A ladder of bounds on the lowest ¹Σ⁺, ³Σ⁺ and ³Π levels of two electrons on three charges 3/2 (line with spacings R and 5R/4, R = 1 bohr)

Two electrons move in the continuum around fixed point charges: X(1), X(2) and X(3) lie on a line in that order, with spacings R and 5R/4, where R = 1. In atomic units Ĥ = h₁ + h₂ + 1/r₁₂, with h = −∇²/2 − (3/2)/r_X(1) − (3/2)/r_X(2) − (3/2)/r_X(3). Energies omit the Coulomb energy among the centres, (9/4)/1 + (9/4)/1.25 + (9/4)/2.25 = 5.05. The point group is C∞v, of whose rotations about the z axis only multiples of 45° are used to sort the states. In each of the sectors ¹Σ⁺ (totally symmetric), ³Σ⁺ and ³Π (transforming like x), the levels are E₀ ≤ E₁ ≤ …, with each multiplet counted once. Enclose E₀.

Bounds are rounded outwards (lower ones and ρ down, upper ones up). Percentage gaps come from the printed numbers.

The simplest bound unites the centres. With the hydrogen-like g_A = −∇²/2 − 4.5/r_A, h = (1/3)g_X(1) + (1/3)g_X(2) + (1/3)g_X(3), so dropping the repulsion and filling each g's shells gives at least −20.25 for singlets (1s²) and −12.65625 for triplets (1s 2s). The states of h below −0.49 are counted by the eigenvalues above 1 of its Birman–Schwinger kernel. Expanding that in 1518 Sturmians, with a bound on the rest, shows that eigenvalue number 31 is at most 0.953, so there are only 30: 10×σ + 6×π + 3×δ + φ. Gaussian orbitals |i⟩ approximate those, and 5×σ + 3×π + δ more allow for correlation. Bounds on their residuals prove h ≥ Σ eᵢ|i⟩⟨i| − 0.49(1 − P), where P projects on all 43. These are the main ones used below, with their radius about the centre of charge, their mean inverse distance from each kind of centre (which shows where they sit) and their e:

orbital | √⟨r²⟩ | ⟨1/r_X(1)⟩ | ⟨1/r_X(2)⟩ | ⟨1/r_X(3)⟩ | e
1σ | 0.966 | 1.17 | 1.64 | 0.82 | −3.814
2σ | 1.40 | 1.02 | 0.85 | 1.29 | −2.778
3σ | 1.83 | 0.87 | 1.02 | 0.80 | −1.782
1π | 1.75 | 0.62 | 0.74 | 0.58 | −1.775
4σ | 2.4 | 0.57 | 0.53 | 0.54 | −1.341
2π | 2.5 | 0.49 | 0.48 | 0.50 | −1.138
5σ | 3.2 | 0.43 | 0.41 | 0.47 | −1.109
3π | 3.8 | 0.34 | 0.38 | 0.33 | −0.893

¹Σ⁺ has 15·16/2 (σ⊗σ) + 9·10/2 (π⊗π) + 4·5/2 (δ⊗δ) + 1·2/2 (φ⊗φ) = 176 configurations. ³Σ⁺ has 15·14/2 (σ⊗σ) + 9·8/2 (π⊗π) + 4·3/2 (δ⊗δ) = 147 configurations. ³Π has 15·9 (σ⊗π) + 9·4 (π⊗δ) + 4·1 (δ⊗φ) = 175 configurations. Without repulsion a configuration has its bare energy, the sum of its e. A state with an electron outside P is only known to lie above −3.814 − 0.49 = −4.304, a ceiling on every bound from these orbitals. Bazley's projection restores part of the repulsion: by Cauchy–Schwarz, 1/r₁₂ is at least the operator that is (Q r₁₂ Q)⁻¹ on a set Q of configurations and 0 elsewhere, so that replacement lowers every level.

Alone in Q, a configuration is lifted by 1/⟨r₁₂⟩, which is less than its true ⟨1/r₁₂⟩, while the others stay at their bare energies. The lowest few are:

sector | configuration | bare | ⟨r₁₂⟩ | bare + 1/⟨r₁₂⟩ | ⟨1/r₁₂⟩
¹Σ⁺ | (1σ)² | −3.814 − 3.814 = −7.628 | 1.215 | −6.80 | 1.09
¹Σ⁺ | 1σ 2σ | −3.814 − 2.778 = −6.592 | 1.309 | −5.83 | 1.01
¹Σ⁺ | 1σ 3σ | −3.814 − 1.782 = −5.596 | 1.789 | −5.04 | 0.881
¹Σ⁺ | (2σ)² | −2.778 − 2.778 = −5.556 | 1.732 | −4.98 | 0.851
³Σ⁺ | 1σ 2σ | −3.814 − 2.778 = −6.592 | 1.866 | −6.06 | 0.616
³Σ⁺ | 1σ 3σ | −3.814 − 1.782 = −5.596 | 1.918 | −5.07 | 0.616
³Σ⁺ | 1σ 4σ | −3.814 − 1.341 = −5.155 | 2.424 | −4.74 | 0.482
³Σ⁺ | 1σ 5σ | −3.814 − 1.109 = −4.923 | 3.135 | −4.60 | 0.379
³Π | 1σ 1π | −3.814 − 1.775 = −5.589 | 1.954 | −5.08 | 0.599
³Π | 1σ 2π | −3.814 − 1.138 = −4.952 | 2.544 | −4.56 | 0.464
³Π | 1σ 3π | −3.814 − 0.893 = −4.707 | 3.635 | −4.43 | 0.341
³Π | 2σ 1π | −2.778 − 1.775 = −4.553 | 2.115 | −4.08 | 0.550

With Q made of all configurations of the lowest orbitals (26 s in all), each sector's first two levels are bounded as follows:

orbitals | size of Q in ¹Σ⁺ | E₀ ≥ | E₁ ≥ | size of Q in ³Σ⁺ | E₀ ≥ | E₁ ≥ | size of Q in ³Π | E₀ ≥ | E₁ ≥
1 | 1 | −6.805 | −6.592 | 0 | −6.592 | −5.596 | 0 | −5.589 | −4.952
2 | 3 | −6.783 | −5.818 | 1 | −6.057 | −5.596 | 0 | −5.589 | −4.952
3 | 6 | −6.755 | −5.811 | 3 | −6.033 | −5.155 | 0 | −5.589 | −4.952
5 | 7 | −6.749 | −5.811 | 3 | −6.033 | −5.155 | 3 | −5.073 | −4.952
8 | 13 | −6.744 | −5.797 | 7 | −6.032 | −5.074 | 8 | −5.066 | −4.707
13 | 22 | −6.739 | −5.781 | 13 | −6.026 | −5.068 | 18 | −5.054 | −4.556
18 | 47 | −6.733 | −5.777 | 34 | −6.024 | −5.058 | 36 | −5.053 | −4.553
30 | 83 | −6.729 | −5.772 | 63 | −6.021 | −5.055 | 81 | −5.049 | −4.547
36 | 121 | −6.719 | −5.733 | 97 | −6.012 | −5.043 | 123 | −5.046 | −4.538
43 | 176 | −6.683 | −5.713 | 147 | −6.004 | −5.028 | 175 | −5.031 | −4.535

For a normalized ψ of K symmetrized correlated Gaussians, λ = ⟨Ĥ⟩ is an upper bound and r = (Ĥ − λ)ψ is the residual. If λ < ρ ≤ E₁, then (Ĥ − E₀)(Ĥ − ρ) ≥ 0, which gives Temple's E₀ ≥ λ − ‖r‖²/(ρ − λ). Even with half its kinetic energy, h is certified to stay above −5.2. So with T the electrons' kinetic energy and any s > 0, Ĥ + c ≥ (T + s)/2 for c = 10.4 + s/2. Dividing the product by Ĥ + c discounts the residual's short wavelengths, and gives the weighted bound E₀ ≥ λ − μ(ρ + c)/(ρ − λ) for a certified μ ≥ 2⟨r|(T + s)⁻¹|r⟩. Both norms are rounded up far enough to cover the rounding of λ.

¹Σ⁺ has ρ = −5.713, s = 2 and c = 11.4:

K | λ | ‖r‖² | μ | Temple's bound | weighted bound | seconds
4 | −6.529 | 4.65 | 0.215 | −12.23 | −8.028 | 0.05
8 | −6.602 | 3.15 | 0.0817 | −10.15 | −7.125 | 0.1
16 | −6.631 | 2.31 | 0.0252 | −9.15 | −6.788 | 0.3
32 | −6.6396 | 1.12 | 0.00541 | −7.85 | −6.6729 | 0.6
64 | −6.64150 | 0.495 | 0.000649 | −7.175 | −6.64548 | 1.8
128 | −6.641724 | 0.202 | 5.49×10⁻⁵ | −6.860 | −6.642061 | 6.1
256 | −6.6417417 | 0.0716 | 5.49×10⁻⁶ | −6.7189 | −6.6417754 | 21

In the last row ρ − λ = 0.9287417, so the weighted bound subtracts 5.49×10⁻⁶·5.687/0.9287417 ≤ 0.0000337.

³Σ⁺ has ρ = −5.028, s = 2 and c = 11.4:

K | λ | ‖r‖² | μ | Temple's bound | weighted bound | seconds
4 | −5.856 | 4.47 | 0.216 | −11.26 | −7.519 | 0.05
8 | −5.955 | 3.25 | 0.0786 | −9.47 | −6.496 | 0.1
16 | −5.984 | 1.95 | 0.0202 | −8.03 | −6.119 | 0.2
32 | −5.9927 | 1.16 | 0.00447 | −7.20 | −6.0223 | 0.6
64 | −5.99432 | 0.493 | 0.000568 | −6.505 | −5.99807 | 1.7
128 | −5.994520 | 0.185 | 4.97×10⁻⁵ | −6.186 | −5.994848 | 5.6
256 | −5.9945363 | 0.0779 | 5.81×10⁻⁶ | −6.0752 | −5.9945747 | 21

In the last row ρ − λ = 0.9665363, so the weighted bound subtracts 5.81×10⁻⁶·6.372/0.9665363 ≤ 0.0000384.

³Π has ρ = −4.535, s = 2 and c = 11.4 (its Gaussians also reach ³Φ, which Bazley's bound puts above −4.304):

K | λ | ‖r‖² | μ | Temple's bound | weighted bound | seconds
4 | −4.950 | 2.36 | 0.117 | −10.64 | −6.886 | 0.09
8 | −4.998 | 1.56 | 0.0379 | −8.37 | −5.560 | 0.2
16 | −5.016 | 1.07 | 0.0122 | −7.25 | −5.191 | 0.5
32 | −5.0209 | 0.534 | 0.00241 | −6.12 | −5.0550 | 1.1
64 | −5.02186 | 0.270 | 0.000468 | −5.577 | −5.02846 | 2.9
128 | −5.02201 | 0.110 | 0.000102 | −5.248 | −5.02345 | 8.6
256 | −5.022042 | 0.0472 | 2.71×10⁻⁵ | −5.1190 | −5.022424 | 32

In the last row ρ − λ = 0.487042, so the weighted bound subtracts 2.71×10⁻⁵·6.865/0.487042 ≤ 0.000382.

Here are the lower bounds together. In brackets is each one's gap to the best upper bound, relative to the ionization energy (the ion's ground energy, from a separate trial function, less this level's upper bound: −3.812 + 6.641 = 2.829 for ¹Σ⁺, −3.812 + 5.994 = 2.182 for ³Σ⁺, −3.812 + 5.022 = 1.210 for ³Π).

method | ¹Σ⁺ | ³Σ⁺ | ³Π
united centres | −20.25 (481%) | −12.657 (305%) | −12.657 (631%)
bare | −7.628 (35%) | −6.592 (27%) | −5.589 (47%)
Bazley, one configuration | −6.805 (5.8%) | −6.057 (2.9%) | −5.078 (4.6%)
Bazley, 43 orbitals | −6.683 (1.5%) | −6.004 (0.43%) | −5.031 (0.74%)
Temple | −6.7189 (2.7%) | −6.0752 (3.7%) | −5.1190 (8.0%)
weighted | −6.6417754 (0.0012%) | −5.9945747 (0.0018%) | −5.022424 (0.032%)
E₀ ∈ | [−6.6417754, −6.6417417] | [−5.9945747, −5.9945363] | [−5.022424, −5.022042]

³Σ⁺ − ¹Σ⁺ is in [0.6471670, 0.6472391], and the first row whose bound on ³Σ⁺ proves that order is "bare". ³Π − ¹Σ⁺ is in [1.6193177, 1.6197334], and the first row whose bound on ³Π proves that order is "bare". Adding 5.05 for the centres puts ¹Σ⁺ above −1.592, at least 0.658 above separated centres with one 1s electron on a charge 3/2 and one 1s electron on another charge 3/2 (−9/8 − 9/8 = −2.25). Adding 5.05 for the centres puts ³Σ⁺ above −0.945, at least 1.305 above separated centres with one 1s electron on a charge 3/2 and one 1s electron on another charge 3/2. The lowest triplet is ³Σ⁺, as the same methods give ³Π ≥ −5.022424, ³Δ ≥ −4.435 and at least −4.304 in every other sector. The last trial functions have these means, which are not bounds (Σ runs over the electrons, and equivalent centres are averaged):

state | kinetic energy | r₁₂ | 1/r₁₂ | Σ1/r_X(1) | Σ1/r_X(2) | Σ1/r_X(3)
¹Σ⁺ | 2.844 | 1.46 | 0.881 | 2.219 | 2.937 | 1.754
³Σ⁺ | 3.392 | 2.00 | 0.571 | 2.165 | 2.353 | 2.120
³Π | 2.440 | 2.20 | 0.529 | 1.719 | 2.240 | 1.367